Band bottom of a tetragonal array of antidots with space group P4₂/nmc

A particle in the infinite continuum has H = −∇²/(4π²) + V. The cell is spanned by perpendicular vectors of lengths 1, 1 and 0.8. With centres in fractional coordinates, V = 1.5 in cubes of side 0.32 (parallel to the axes) centred at (0, 1/4, 0.55), (0, 3/4, 0.45), (1/4, 0, 0.05), (1/4, 1/2, 0.05), (1/2, 1/4, 0.55), (1/2, 3/4, 0.45), (3/4, 0, 0.95) and (3/4, 1/2, 0.95); and V = 0 elsewhere. Bound its least energy E₀.

Bounds are rounded outwards (lower ones down, upper ones up), and each term in a sum's upper bound is rounded up. Percentage widths come from the printed numbers.

The cubes fill f = 8×0.32³/0.8 ≈ 0.32768 of the cell. So ⟨V⟩ ≈ 0.49152, its variance is σ² ≈ 0.4957, and 0 ≤ E₀ ≤ 0.4916. Wave vectors are listed in the reciprocal basis, so exp(2πi G·r) is periodic for integers G = (h, j, l), and |G|² = h² + j² + 1.5625l². The ground state is periodic, and every wave but the constant has kinetic energy t = |G|² ≥ 1. Temple's bound is ⟨V⟩ − σ²/(1 − ⟨V⟩) ≥ −0.484, no better than min V. Capping all those t at 1 lowers H to 1 + V minus the projector on the constant. So E is a lower bound if 1 + V − E is positive, with harmonic mean at least 1. At E = 0.2151 that mean is 1/(0.32768/2.2849 + 0.67232/0.7849) ≈ 1.00002.

The Fourier coefficients are V(G) = V f F S, where F is the product of sin x/x at x = π × side × each Cartesian component of G, and S is the mean of exp(−2πi G·r) over the centres. Let w sum |V(G)|² over a set of equivalent G, so that by Parseval the w total σ². Among the first shells, it vanishes for (1, 0, 0), (0, 0, 1), (1, 1, 0), (1, 1, 1), (2, 0, 0) and (2, 1, 0). Off the constant, H ≥ t, so by the Schur complement any E below 1 with Σ w/(t − E) ≤ ⟨V⟩ − E is a lower bound. Try E = 0.3967, with F and w calculated from unrounded values:

G | count | t | F | S | w | w/(t − 0.3967) ≤
(1, 0, 1) | 8 | 2.5625 | 0.636 | −0.155 | 0.01864 | 0.00861
(2, 0, 1) | 8 | 5.5625 | 0.341 | −0.951 | 0.2028 | 0.03926

The remaining 0.27426, or 55% of σ², has t ≥ 6.25 and adds at most 0.04686. The total, 0.09473, is under ⟨V⟩ − E ≥ 0.09481, so E₀ ≥ 0.3967, which beats 0.2151.

Now keep all waves below t = Λ, and write [g] for a function's matrix in them. Schur's bound subtracts ([V²] − [V]²)/(Λ − E) from [V]. Capping the kinetic energy at Λ replaces [V] by [1/(Λ + V − E)]⁻¹ − Λ + E, since a positive g is at least [1/g]⁻¹. Either way, E is a lower bound if t plus that matrix has no eigenvalue below E.

waves | Λ | Ritz (upper) | Schur | capped | width/(⟨V⟩ − E₀) | time
1 | 1 | 0.50 | −0.01 | 0.21 | 537% | 7 ms
19 | 3.56 | 0.49 | 0.33 | 0.37 | 222% | 9 ms
47 | 6.25 | 0.450 | 0.406 | 0.412 | 70% | 15 ms
153 | 13 | 0.443 | 0.426 | 0.427 | 30% | 49 ms
395 | 24.25 | 0.4383 | 0.4330 | 0.4332 | 9.4% | 0.3 s
1011 | 45 | 0.4375 | 0.4352 | 0.4352 | 4.3% | 3.4 s

So 0.4352 ≤ E₀ ≤ 0.4375. The table's percentages take ⟨V⟩ − E₀ as 0.05402. From 153 waves on, the width falls about as Λ^−1.6. The Ritz state has kinetic energy 0.050, and 26% of its weight in the cubes, which fill 33%.

Second-order perturbation theory has Σw/t ≈ 0.00727 + 0.03646, plus at most 0.04389. Its energy, in [0.4039, 0.4478], isn't placed on either side of E₀ by these bounds.

At other strengths:

V scaled by | ⟨V⟩ | capped, one wave | E₀ from 395 waves
−1 | −0.4915 | −0.9944 | [−0.5592, −0.5533]
0.25 | 0.1229 | 0.0960 | [0.11900, 0.11935]
1 | 0.4915 | 0.2151 | [0.4332, 0.4383]
4 | 1.9661 | 0.2931 | [1.243, 1.302]